The spatial extent of 1H-1,2,4-triazole from density matrices under an energy cap

1H-1,2,4-Triazole, C₂H₃N₃, is the planar ring NH–N–CH–N–CH, numbered 1 to 5 in that order. The ring atoms lie on a circle in the yz plane, with z pointing from its centre to N1 and numbers increasing from +z towards +y, and outside bonds are radial. It has N1–N2 = 1.33, N2–C3 = 1.32, C3–N4 = 1.36, N4–C5 = 1.31, C5–N1 = 1.37, N–H = 1.01 and C–H = 1.09 Å. Ĥ is the Coulomb Hamiltonian of 6 π electrons (30 more are frozen) in 5 orbitals: π₁² π₂² π₃² of Hartree–Fock (RHF) in cc-pVDZ, and the 2 virtual π combinations closest to the STO-3G space. Its rounded integrals define a finite-basis problem, not the continuum one. Energies are in mEh, with totals counted from E(RHF) = −240.814 Eh. The Fock levels are π₁ −632 (39% on N1), π₂ −413 (46% on N4), π₃ −366 (37% on N2), π₄ 245 (34% on C5) and π₅ 326 (37% on C3). Percentages are uncertified weights of orbitals on atoms and, below, of vectors in excitations i → a of the RHF determinant (only the largest are listed).

ψ is the lowest of 50 ¹A′ states (in Cs), and A is the spatial extent, Σr² over the 6 active electrons, about the centre of nuclear charge (in a₀²). Operators are projected on these states. Enclose ⟨A⟩ in ψ by semidefinite programs over the 190 elements of the one- and two-electron density matrices, given the electron number N, the spin S and an upper bound U on the energy. Bounds are rounded outwards. Widths are taken from the printed bounds; other table entries, intermediate steps and diagnostics use unrounded values.

The one-electron matrix of A has the rounded eigenvalues 6.626, 6.839, 7.223, 7.654, 8.293. Filling the unrounded ones from either end with 3 pairs gives A₋ = 41.37 ≤ A ≤ A₊ = 46.35. Shell by shell, RHF gives 2×6.745 (π₁) + 2×7.570 (π₂) + 2×8.001 (π₃) ≈ 44.63. Every state has ⟨O†O⟩ ≥ 0 for O ~ aa (D), a†a† (Q) and a†a (G), and ⟨O†O + OO†⟩ ≥ 0 for aaa (T1) and a†aa (T2). For O ~ a†a that keep its spin and spatial symmetry, the eigenstate ψ also obeys 10 Brillouin equations ⟨[Ĥ, O]⟩ = 0 (B) and, being the lowest, stability, ⟨[O†, [Ĥ, O]]⟩ ≥ 0 (St). So ⟨A⟩ lies between the extremes of A over all density matrices that pass these tests and have ⟨Ĥ⟩ ≤ U; no gap is needed. With U = −54.03, from full CI, verified dual solutions give these intervals, whose widths are in units of 0.0420, the distance from RHF's 44.6330 to the uncertified true 44.5910:
conditions | largest block | seconds | energy ≥ | ⟨A⟩ | width
D and occupations ≤ 2 | 15 | 0.094 | −1205 | [41.46, 46.05] | 110
DQ | 15 | 0.11 | −108 | [44.00, 45.00] | 24
DQG | 25 | 0.25 | −57.9 | [44.44, 44.72] | 6.7
DQG + B | 25 | 0.24 | −57.9 | [44.52, 44.64] | 2.9
DQG + T1 + T2 | 125 | 2.8 | −54.054 | [44.580, 44.602] | 0.52
DQG + T1 + T2 + B | 125 | 2.9 | −54.054 | [44.5866, 44.5953] | 0.21

B removes 57% of the DQG width. It cannot raise the energy bound, since the relaxed set is closed under orbital rotations. T1 and T2 take the distance from that bound to U from 3.87 to 0.024, for which a square-root law predicts a width of 0.28×√(0.024/3.87) ≈ 0.022; it is 0.022. Keeping occupations between 0 and 2, DQG + B gives [44.50, 44.65] without D, [44.41, 44.69] without Q and [44.09, 44.74] without G.

On states of this N and S, with the squares O†O sorted by O's spin, the DQG certificates read, with rounded multipliers, A − 44.44 ⪰ 0.0185(U − Ĥ) + squares, whose mean in ψ includes 33% from singlet G, 31% from singlet Q and 16% from singlet D; and 44.72 − A ⪰ 0.0167(U − Ĥ) + squares, whose mean in ψ includes 35% from singlet G, 32% from singlet Q and 16% from triplet G. DQG's extreme one-electron density matrices (uncertified) differ most in:
element | of A | at the minimum | in ψ | at the maximum
π₃–π₄ | 0.435 | −0.060 | 0.019 | 0.096
π₂–π₅ | 0.203 | −0.033 | 0.011 | 0.053
π₃–π₅ | 0.226 | −0.022 | 0.006 | 0.042
π₂–π₄ | 0.13 | −0.041 | −0.015 | 0.010
The minimum has |⟨[Ĥ, O]⟩| = 92 for the rotation of π₃ into π₄, and a violated doublet T2 condition, led by a†(π₃) a(π₂) a(π₄). The maximum has |⟨[Ĥ, O]⟩| = 86 for the rotation of π₃ into π₄, and a violated doublet T2 condition, led by a†(π₃) a(π₂) a(π₄).

Looser caps give these intervals, beside the extremes over genuine states under the same cap:
cap U | all ¹A′ states (uncertified) | DQG | DQG + B | DQG + B + St
none | – | [41.37, 46.35] | [41.86, 45.69] | [42.94, 45.01]
0 (RHF) | [44.04, 45.04] | [44.01, 45.06] | [44.23, 44.75] | [44.23, 44.75]
−52.5 (CISD) | [44.50, 44.68] | [44.42, 44.75] | [44.50, 44.65] | [44.50, 44.65]
−54.03 (full CI) | [44.585, 44.597] | [44.44, 44.72] | [44.52, 44.64] | [44.52, 44.64]

Under the RHF cap, DQG + B gives a narrower interval than perfect knowledge of which density matrices belong to states would. With no cap, B and St leave 42% of DQG's interval, and B alone 77%. The RHF value, 44.633003, is first excluded by DQG + T1 + T2, and DQG + T1 + T2 + B proves that correlation in this space lowers ⟨A⟩ by 0.0377 to 0.0465 a₀².